Closing an energy window from both sides: 5 electrons in 7 orbitals of CaSi⁺ at 3.20 Å

CaSi⁺, with its nuclei 3.20 Å apart along z. We keep 5 electrons in 7 localized ROHF/def2-SVP orbitals of the quartet, and freeze the other 28. Filled in the mean field: 1 = σ(Ca–Si). Half filled: 2 = σ′(Ca–Si), 3 = px(Si), 4 = py(Si). Empty: 5 = sp(Ca), 6 = py(Ca), 7 = σ*(Ca–Si).

H = Σ h_pq E_pq + ½ Σ (pq|rs)(E_pq E_rs − δ_qr E_ps), where E_pq = a_p†a_q + b_p†b_q, and a and b annihilate up and down electrons. Our bounds are for this finite model, defined by these rounded integrals, with h_pq = h_qp, (pq|rs) = (qp|rs) = (rs|pq) and all others zero. Repulsion integrals under 6 were replaced by their mean field. All energies are in millihartree.
h11 = −1913, h22 = −1415, h33 = −1529, h44 = −1529, h55 = −839, h66 = −911, h77 = −1291, h12 = 63, h15 = −42, h17 = 157, h25 = 155, h27 = 214, h46 = 107, h57 = 7
(11|11) = 391, (11|22) = 284, (11|33) = 339, (11|44) = 339, (11|55) = 149, (11|66) = 169, (11|77) = 292, (22|22) = 258, (22|33) = 253, (22|44) = 253, (22|55) = 173, (22|66) = 189, (22|77) = 246, (33|33) = 327, (33|44) = 292, (33|55) = 142, (33|66) = 159, (33|77) = 255, (44|44) = 327, (44|55) = 142, (44|66) = 166, (44|77) = 255, (55|55) = 259, (55|66) = 206, (55|77) = 163, (66|66) = 234, (66|77) = 186, (77|77) = 254
(12|12) = 55, (13|13) = 69, (14|14) = 69, (15|15) = 8, (16|16) = 6, (17|17) = 47, (23|23) = 17, (24|24) = 17, (25|25) = 25, (26|26) = 22, (27|27) = 55, (34|34) = 17, (37|37) = 12, (46|46) = 16, (47|47) = 12, (56|56) = 17, (57|57) = 7, (67|67) = 25
(11|12) = −19, (11|15) = 18, (11|17) = −56, (11|25) = −47, (11|27) = −70, (11|46) = −40, (11|57) = −22, (22|17) = −14, (22|25) = −32, (22|27) = −29, (22|46) = −12, (22|57) = −12, (33|12) = −21, (33|15) = 12, (33|17) = −37, (33|25) = −40, (33|27) = −52, (33|46) = −30, (33|57) = −19, (44|12) = −21, (44|15) = 12, (44|17) = −37, (44|25) = −40, (44|27) = −52, (44|46) = −36, (44|57) = −19, (55|12) = 23, (55|17) = −8, (55|25) = 27, (55|27) = 28, (55|46) = 9, (55|57) = 9, (66|12) = 24, (66|17) = −6, (66|27) = 32, (66|46) = 16, (77|15) = 8, (77|17) = −34, (77|25) = −29, (77|27) = −32, (77|46) = −14, (77|57) = −14
(12|15) = −14, (12|17) = −27, (12|27) = 34, (12|46) = 18, (13|23) = −9, (13|37) = −6, (14|16) = −14, (14|24) = −9, (14|26) = 17, (14|47) = −6, (14|67) = 12, (15|27) = −12, (15|46) = −8, (16|24) = 7, (17|25) = 6, (17|46) = 6, (17|57) = 9, (24|67) = 9, (25|27) = 12, (25|57) = 10, (26|47) = 6, (26|56) = 7, (26|67) = 21, (27|46) = 24, (56|67) = 7

We want a narrow window on the energy E of the lowest quartet. Is the lower bound or the trial state more at fault? The variational 2-RDM (two-electron reduced density matrix) lower bound, or bootstrap, is a semidefinite program. Its unknowns are the one- and two-body moments (expectation values), and it minimizes ⟨H⟩ under conditions that the true state meets. The moments that it finds, the minimizer, need not be those of any state. They can be taken real, and averaged over spin rotations and the changes of orbitals' signs that leave H unchanged. For an open shell, averaging over rotations makes the program smaller but the bound weaker. We start with the sum rules ⟨N⟩ = 5, ⟨E_pq N⟩ = 5⟨E_pq⟩ and ⟨S²⟩ = 15/4, and with ⟨O†O⟩ ≥ 0 for every O that removes two electrons (the P condition), adds two (Q) or moves one (G). At each step we try further conditions, going on to larger ones, up to a limit, if none gains much. We shortlist them by their results, and from that list keep the cheapest that gains at least nine tenths as much as the best. We then try some larger trial states, and take the smallest that would gain more than that condition did. As if full CI were out of reach, we allow at most 190 coefficients.

For orbital 1, say, α1 = a1†a1, β1 = b1†b1, α1′ = 1 − α1, n1 = E11, m1 = 2 − n1, q1 = n1 − 1, S1 is its spin, and z1 and s1 project on zero and single occupation. A configuration lists the number of electrons in each orbital. The upper bound comes from a cheap configuration-interaction (CI) trial state, here CI in the configurations 2111000, 1111001, 0111002, 0211001, 2010011, 1011101, 1210010 and 1012010, at −5440.445. Its main configurations, with their weights rounded down, are 2111000 98.0%, 1111001 0.89%, 0111002 0.39%, 2010011 0.20%, 0211001 0.13%, 1012010 0.13%. We start from the minimizer's likeliest configuration, and add others, now and later, in order of their gains in perturbation theory. Numbers are computed in floating point unless they are called proved. Proved bounds are rounded outwards. Unproved energies and gains can be off by 1 in their last digit, as we round them so that they add up. Working uses the printed numbers, an expectation value given without working uses the unrounded moments, and a 0 may be a small number rounded.

Step 1. P, Q and G give −5451.027, which leaves a gap of 10.582. We show a few of the moments, rounded, in units of 10⁻⁴. We mostly pick ones that differ a lot from the trial state's, or that a test below depends on.
moment | meaning | trial state | minimizer
n7 | electrons in σ*(Ca–Si) | 215 | 668
s2 | σ′(Ca–Si) singly occupied | 9930 | 9562
s3 | px(Si) singly occupied | 10000 | 9692
z1 | σ(Ca–Si) empty | 53 | 281
S1·S3 | spin correlation of σ(Ca–Si) and px(Si) | 29 | 151
E75 | an electron from sp(Ca) to σ*(Ca–Si) | 0 | 295
E71² | a pair from σ(Ca–Si) to σ*(Ca–Si) | −1249 | −2130
Against the trial state, the minimizer changes the terms of H that move no electrons by +22.87. Among the others, it saves most on moving an electron from sp(Ca) to σ*(Ca–Si) (−4.22), then a pair from σ(Ca–Si) to σ*(Ca–Si) (−4.14), then an electron from σ′(Ca–Si) to σ*(Ca–Si) (−3.98).

Erdahl's T1 condition is ⟨O†O + OO†⟩ ≥ 0 for any sum O of products of three annihilators. The three-body terms cancel. T2 is like T1, but for products of a creator followed by two annihilators. The negative eigenvalues of the whole T1 matrix, over spin orbitals, add up to −2059 in those units, with most weight on products of the orbitals 147 (14%), 137 (12%), 237 (9%) and 227 (8%). Those of T2 add up to −7654, led by 1†13 (5%), 1†14 (5%), 1†12 (4%) and 2†13 (4%).

To find the numbered tests, we scan thousands of simple inequalities at the minimizer, and pick a few that it breaks, favouring short ones with a large estimated gain.

(1) While px(Si) holds one electron, the other orbitals have spin 1 or 2, to make 3/2 in all. Then S3·S = ½(S² + S3² − (S − S3)²) is 5/4 or −¾. So S3·S ≤ (5/4) s3.
⟨S3·S⟩ = ⟨¾ s3 + S1·S3 + S2·S3 + S3·S4 + S3·S5 + S3·S6 + S3·S7⟩ = ¾(9692) + 151 + 2392 + 2361 + 48 + 48 + 147 = 12416
⟨(5/4) s3 − S3·S⟩ = (5/4)(9692) − 12416 = −301, which is impossible. The trial state gives 11.3.

(2) The spin of px(Si) can couple to σ(Ca–Si) only while that holds one electron, and S1·S3 is −¾ in a singlet and ¼ in a triplet. So S1·S3 ≤ ¼ s1.
⟨¼ s1 − S1·S3⟩ = ¼(80) − 151 = −131, which is impossible. The trial state gives 2.1.

T2′ extends T2 by letting each of its two squares add its own single annihilators, on any of the same orbitals, to O. Braces limit O to some orbitals. Three sets in braces give the orbitals for each of O's three factors. We can ask that a few orbitals have a positive reduced density matrix, with only the electron numbers and spins that the other orbitals can complete. Its higher moments are new unknowns, shared with any other condition on those orbitals.
A condition's cost is its number of Lagrange multipliers: one for an equation or inequality, and r(r + 1)/2 for each spin block with r rows, which makes 3724 for P, Q and G. Its least eigenvalue is that of its matrix at the current minimizer, in the moments' units, with a row for each distinct product of operators. Its gain is the rise in the bound when we add it and solve again. A density matrix has a row for each allowed state. Higher moments are chosen to make the least eigenvalue as large as possible, even where kept conditions share them.
To search for good orbitals for a type of condition, we estimate the gains of many choices, solve with up to three of the most promising, and list the best. Other candidates may just take the orbitals of a numbered test. In all we solve with 9 conditions, and list 7.
condition | cost | least eigenvalue | gain
(1) alone | 1 | – | 0.667
(1) for every choice of orbitals | 7 | – | 1.811
density matrix of {1,3} | 14 | −65 | 1.674
(2) for every choice of orbitals | 42 | – | 2.184
density matrices of {1,3,4} and {1,3,7} | 154 | −22 | 2.726
T2 on {1,7}†{1,2}{3,4,6} | 378 | −184 | 2.666
T2′ on {1,3,4} | 606 | −169 | 1.665
We keep the density matrices of {1,3,4} and {1,3,7}, and the gap falls to 7.856.

We can also lower the upper bound. The trial state has 14 coefficients, one for each spin-adapted configuration, and we try some with more.
trial state | coefficients | fall in energy
CI with a fixed number of electrons in each group of orbitals (2 in {1,7}, 2 in {2,3}, 1 in {4,6}, 0 in {5}) | 16 | −3.295
CISD (up to two electrons moved from 2111000) | 121 | 2.610
CI with at most three singly occupied orbitals | 140 | −1.894
multireference CISD (up to two electrons moved from 2111000, 1111001 or 0111002) | 190 | 2.717
The condition gained more, so the trial state stays.

Step 2.
moment | meaning | trial state | minimizer
q4 | excess electrons in py(Si) | −17 | −281
s4 | py(Si) singly occupied | 9956 | 9660
m1n7 | holes in σ(Ca–Si) times electrons in σ*(Ca–Si) | 288 | 597
S4·S7 | spin correlation of py(Si) and σ*(Ca–Si) | 28 | 80
E75 | an electron from sp(Ca) to σ*(Ca–Si) | 0 | 227

The negative eigenvalues of T1 add up to −1145, led by 147 (14%), 237 (13%), 123 (11%) and 144 (8%). Those of T2 add up to −4726, led by 1†23 (4%), 2†13 (4%), 2†14 (4%) and 1†12 (3%).

(3) This tests the spins and occupations of σ(Ca–Si), py(Si) and σ*(Ca–Si) with the T1 operators u = a1b4a7, v = a1a4b7 and w = b1a4a7, writing (u,v) for ⟨u†v + vu†⟩.
(u,u) = ⟨α1β4α7 + α1′β4′α7′⟩ = ⟨α1′ − α1′β4 − α1′α7 + β4α7⟩ = 234 − 141 − 145 + 74 = 22
(v,v) = ⟨α1α4β7 + α1′α4′β7′⟩ = ⟨α1′ − α1′α4 − α1′β7 + α4β7⟩ = 234 − 120 − 153 + 74 = 35
(w,w) = ⟨β1α4α7 + β1′α4′α7′⟩ = ⟨β1′ − β1′α4 − β1′α7 + α4α7⟩ = 234 − 141 − 153 + 128 = 68
(u,v) = ⟨−a4†b7†b4a7⟩ = 53
(u,w) = ⟨−a1†b4†b1a4⟩ = 22
(v,w) = ⟨−a1†b7†b1a7⟩ = 8
For O = 4u − 3v − w, (O,O) = 16(22) + 9(35) + 68 − 24(53) − 8(22) + 6(8) = −665, which is impossible. The trial state gives 146. Mixing in 665/811 ≈ 82% of the trial state would repair it, so alone it can close at most that much of the gap.

(4) Let T = S3 + S4, the spin of px(Si) and py(Si), and R = S − T. They must couple to spin 3/2, so T·S = ½(S² + T² − R²) is 0 if T² = 0, and otherwise has these ranges: T² = ¾, −¾ to 5/4; T² = 2, −3/2 to 5/2. So 1 + 2 T² − 2 T·S ≥ 0.
⟨T·R⟩ = ⟨S1·S3 + S2·S3 + S3·S5 + S3·S6 + S3·S7 + S1·S4 + S2·S4 + S4·S5 + S4·S6 + S4·S7⟩ = 29 + 2441 + 44 + 50 + 67 + 32 + 2361 + 34 + (−37) + 80 = 5101
With T·S = T² + T·R, ⟨1 + 2 T² − 2 T·S⟩ = ⟨1 − 2 T·R⟩ = 10000 − 2(5101) = −202, which is impossible. The trial state gives 42. So alone it can close at most 202/244 ≈ 83% of the gap.

We solve with 17 conditions, and list 9. From a long list like this one we also drop some at random, but never the best of all.
condition | cost | least eigenvalue | gain
(4) alone | 1 | – | 0.203
(3) alone | 1 | – | 0.036
(4) for every choice of orbitals | 21 | – | 0.213
density matrix of {1,4,7} | 77 | −3.2 | 0.197
density matrices of {1,2,4}, {1,2,7} and {2,3,6} | 231 | −7.3 | 0.926
T2 on {1,7}†{1,2}{3,4,6} | 378 | −70 | 0.436
T2 on {1,2,7}†{1,7}{3,4,6} | 837 | −96 | 0.746
T2′ on {1,2,7}†{1,2,7}{3,4,6} | 2589 | −174 | 1.585
T1 on {1,2,3,4,6,7} | 2695 | −103 | 1.647
The last addition has cut the gain of T2 on {1,7}†{1,2}{3,4,6} from 2.666 to 0.436. We keep T2′ on {1,2,7}†{1,2,7}{3,4,6}, and the gap falls to 6.271.

trial state | coefficients | fall in energy
the same CI with 2011001, 1110011, 0211100, 2011100, 0112010, 2110010, 1110110 and 1111100 added | 31 | 2.166
CISD (up to two electrons moved from 2111000) | 121 | 2.610
multireference CISD (up to two electrons moved from 2111000 or 1111001) | 187 | 2.717
multireference CISD (up to two electrons moved from 2111000, 1111001 or 0111002) | 190 | 2.717
We move to the same CI with 2011001, 1110011, 0211100, 2011100, 0112010, 2110010, 1110110 and 1111100 added, at −5442.611, and the gap falls to 4.105.

Step 3.
moment | meaning | trial state | minimizer
n5 | electrons in sp(Ca) | 73 | 302
q4 | excess electrons in py(Si) | −50 | −247
s3 | px(Si) singly occupied | 10000 | 9811
m1q4 | holes in σ(Ca–Si) times excess electrons in py(Si) | 1 | 24
E75 | an electron from sp(Ca) to σ*(Ca–Si) | 73 | 298
Against the trial state, the minimizer changes the terms of H that move no electrons by +11.39. Among the others, it saves most on moving an electron from sp(Ca) to σ*(Ca–Si) (−3.39), then an electron from σ′(Ca–Si) to σ*(Ca–Si) (−1.87), then two electrons from σ(Ca–Si) and σ′(Ca–Si) to py(Si) and py(Ca) (−1.56).

The negative eigenvalues of T1 add up to −507, led by 123 (13%), 147 (13%), 127 (12%) and 144 (10%). Those of T2 add up to −2081, led by 1†12 (5%), 2†14 (4%), 2†17 (4%) and 2†13 (4%).

(5) This tests the amplitude for moving two electrons from σ(Ca–Si) and py(Si) to σ′(Ca–Si) and py(Ca) with the T1 operators u = a1a4b4, v = a2a4b6 and w = a2b4a6.
(u,u) = ⟨α1α4β4 + α1′α4′β4′⟩ = ⟨α1′ − α1′α4 − α1′β4 + α4β4⟩ = 1
(v,v) = ⟨α2α4β6 + α2′α4′β6′⟩ = ⟨1 − α2 − α4 − β6 + α2α4 + α2β6 + α4β6⟩ = 3381
(w,w) = ⟨α2β4α6 + α2′β4′α6′⟩ = ⟨1 − α2 − β4 − α6 + α2β4 + α2α6 + β4α6⟩ = 1806
(u,v) = ⟨a2†b6†b4a1⟩ = −154
(u,w) = ⟨−a2†a6†a4a1⟩ = 76
(v,w) = ⟨−a4†b6†b4a6⟩ = −23
For O = 20u + v − w, (O,O) = 400(1) + 3381 + 1806 + 40(−154) − 40(76) − 2(−23) = −3567, which is impossible. The trial state gives 4623.

We solve with 9 conditions, and list 6.
condition | cost | least eigenvalue | gain
(5) with any coefficients | 6 | −9.4 | 0.008
density matrix of {1,2,4,6} | 437 | −2.9 | 0.953
T2′ on {1,2,4,5,6,7}†{1,2,4}{1,2,4} | 2382 | −31 | 0.651
T1 on {1,2,3,4,6,7} | 2695 | −46 | 0.557
T2′ on {1,2,5,7} | 2928 | −63 | 0.767
T2 on {1,2,5,6,7}†{1,2,7}{1,4,7} | 2950 | −39 | 0.503
We keep the density matrix of {1,2,4,6}, and the gap falls to 3.152.

trial state | coefficients | fall in energy
the same CI with 0111101 and 0111200 added | 36 | 0.283
the same CI with 0111101, 0111200, 2010110 and 0111020 added | 38 | 0.411
the same CI with 0111101, 0111200, 2010110, 0111020, 1010012, 0012011, 1011020 and 1011200 added | 42 | 0.512
multireference CISD (up to two electrons moved from 2111000 or 1111001) | 187 | 0.551
The condition gained more, so the trial state stays.

Step 4.
moment | meaning | trial state | minimizer
q3 | excess electrons in px(Si) | 0 | −222
s3 | px(Si) singly occupied | 10000 | 9766
S3·S5 | spin correlation of px(Si) and sp(Ca) | 15 | 49
S4·S7 | spin correlation of py(Si) and σ*(Ca–Si) | 42 | 93
E75 | an electron from sp(Ca) to σ*(Ca–Si) | 73 | 300

The negative eigenvalues of T1 add up to −370, led by 123 (19%), 147 (17%), 127 (16%) and 124 (7%). Those of T2 add up to −1318, led by 1†12 (7%), 2†17 (6%), 1†17 (4%) and 2†13 (4%).

(6) Let T = S3 + S4 + S6, the spin of px(Si), py(Si) and py(Ca), and R = S − T. They must couple to spin 3/2, so T·S = ½(S² + T² − R²) is 0 if T² = 0, and otherwise has these ranges: T² = ¾, −¾ to 5/4; T² = 2, −3/2 to 5/2; T² = 15/4, −9/4 to 15/4. So 1 + 2 T² − 2 T·S ≥ 0.
⟨T·R⟩ = ⟨S1·S3 + S2·S3 + S3·S5 + S3·S7 + S1·S4 + S2·S4 + S4·S5 + S4·S7 + S1·S6 + S2·S6 + S5·S6 + S6·S7⟩ = 19 + 2383 + 49 + 77 + 12 + 2356 + 48 + 93 + 10 + 2 + 0 + 5 = 5054
With T·S = T² + T·R, ⟨1 + 2 T² − 2 T·S⟩ = ⟨1 − 2 T·R⟩ = 10000 − 2(5054) = −108, which is impossible. The trial state gives 34. So alone it can close at most 108/142 ≈ 76% of the gap.

Three-positivity is ⟨O†O⟩ ≥ 0 for every O with terms of degree one and three, with the three-body moments as new unknowns.
We solve with 12 conditions, and list 7.
condition | cost | least eigenvalue | gain
(6) alone | 1 | – | 0.147
(6) for every choice of orbitals | 35 | – | 0.147
density matrices of {1,2,3}, {1,2,5}, {1,2,7} and {1,3,5} | 308 | −3.7 | 0.603
density matrix of {1,2,5,7} | 437 | −1.8 | 1.237
T2′ on {1,2,7} | 606 | −20 | 0.100
three-positivity on {1,2,7} | 1094 | −16 | 0.313
T2′ on {1,2,5,7} | 2928 | −36 | 0.701
We keep the density matrix of {1,2,5,7}, and the gap falls to 1.915.

trial state | coefficients | fall in energy
the same CI with 0111101 and 0111200 added | 36 | 0.283
the same CI with 0111101, 0111200, 2010110 and 0111020 added | 38 | 0.411
CISD (up to two electrons moved from 2111000) | 121 | 0.444
multireference CISD (up to two electrons moved from 2111000 or 1111001) | 187 | 0.551
The condition gained more, so the trial state stays.

Step 5.
moment | meaning | trial state | minimizer
q3 | excess electrons in px(Si) | 0 | −201
s3 | px(Si) singly occupied | 10000 | 9790
q4n7 | excess electrons in py(Si) times electrons in σ*(Ca–Si) | −33 | −129
S4·S7 | spin correlation of py(Si) and σ*(Ca–Si) | 42 | 75
E75 | an electron from sp(Ca) to σ*(Ca–Si) | 73 | 226
Against the trial state, the minimizer changes the terms of H that move no electrons by +6.58. Among the others, it saves most on moving an electron from sp(Ca) to σ*(Ca–Si) (−2.34), then an electron from σ′(Ca–Si) to σ*(Ca–Si) (−0.79).

The negative eigenvalues of T1 add up to −172, led by 123 (40%), 147 (23%), 122 (5%) and 127 (5%). Those of T2 add up to −582, led by 1†14 (5%), 7†23 (5%), 2†17 (4%) and 2†14 (4%).

(7) This tests the spins and occupations of σ(Ca–Si), py(Si) and σ*(Ca–Si) with the T1 operators u = a1a4b7, v = a1b4a7 and w = a1b4a5.
(u,u) = ⟨α1α4β7 + α1′α4′β7′⟩ = ⟨α1′ − α1′α4 − α1′β7 + α4β7⟩ = 164 − 78 − 99 + 60 = 47
(v,v) = ⟨α1β4α7 + α1′β4′α7′⟩ = ⟨α1′ − α1′β4 − α1′α7 + β4α7⟩ = 164 − 91 − 93 + 60 = 40
(w,w) = ⟨α1β4α5 + α1′β4′α5′⟩ = ⟨α1′ − α1′β4 − α1′α5 + β4α5⟩ = 164 − 91 − 17 + 34 = 90
(u,v) = ⟨−a4†b7†b4a7⟩ = 50
(u,w) = ⟨−a4†b7†b4a5⟩ = 32
(v,w) = ⟨−a7†a5α1′ + a7†a5β4⟩ = −15 + 31 = 16
For O = 5u − 5v − w, (O,O) = 25(47) + 25(40) + 90 − 50(50) − 10(32) + 10(16) = −395, which is impossible. The trial state gives 637. So alone it can close at most 395/1032 ≈ 38% of the gap.

We solve with 13 conditions, and list 9.
condition | cost | least eigenvalue | gain
(7) alone | 1 | – | 0.006
density matrices of {1,2,3}, {1,3,5}, {1,3,6} and {1,4,5} | 308 | −1.5 | 0.057
density matrix of {1,4,5,7} | 437 | −0.77 | 0.058
density matrix of {1,2,3,7} | 437 | −2.2 | 0.320
T2′ on {1,2,3,7} | 2928 | −9.1 | 0.068
T2′ on {1,2,5,7} | 2928 | 1.7 | 0.000
T2′ on {1,2,4,5,6,7}†{1,2,7}{1,2,4,7} | 5919 | −20 | 0.267
all of T1 | 6958 | −39 | 0.266
T2 on {1,2,4,5,6,7}†{1,2,4}{2,4,5,6,7} | 14874 | −26 | 0.311
We keep the density matrix of {1,2,3,7}, and the gap falls to 1.595.

trial state | coefficients | fall in energy
the same CI with 0111101, 0111200, 2010110 and 0111020 added | 38 | 0.411
the same CI with 0111101, 0111200, 2010110, 0111020, 1010012, 0012011, 1011020 and 1011200 added | 42 | 0.512
CISD (up to two electrons moved from 2111000) | 121 | 0.444
multireference CISD (up to two electrons moved from 2111000 or 1111001) | 187 | 0.551
We move to the same CI with 0111101, 0111200, 2010110 and 0111020 added, at −5443.022, and the gap falls to 1.184.

We stop here, as the conditions' gains have become small next to their total so far.

These five additions cost 4054. Leaving out each addition in turn would lose 0.107, 0.307, 0.969, 0.698 and 0.320. For comparison, with the last trial state, P, Q and G would leave 3.459 with all of T1 at a cost of 6958, or 0.642 with all of T2′ at a cost of 74781.

For the member of the multiplet with Sz = S, which S₊ annihilates, instead of the average over rotations, P, Q and G alone would cost 10675 and leave an energy gap of 0.356.

For the conditions that we kept, the Lagrange multipliers write H as a constant plus terms with nonnegative expectation values (a sum-of-squares certificate, too long to print). Rounding them and the trial state, checking in exact arithmetic and rounding the result outwards proves −5444.207 ≤ E ≤ −5443.021.
Evaluating the certificate in the trial state shows where the remaining gap is, rounded so as to add up: 0.102 in P, 0.078 in Q, 0.474 in G, 0.053 in the density matrices of {1,3,4} and {1,3,7}, 0.150 in T2′ on {1,2,7}†{1,2,7}{3,4,6}, 0.119 in the density matrix of {1,2,4,6}, 0.115 in the density matrix of {1,2,5,7} and 0.093 in the density matrix of {1,2,3,7}. Full CI, which is affordable here, gives −5443.169, so 0.147 of the gap is the trial state's own error.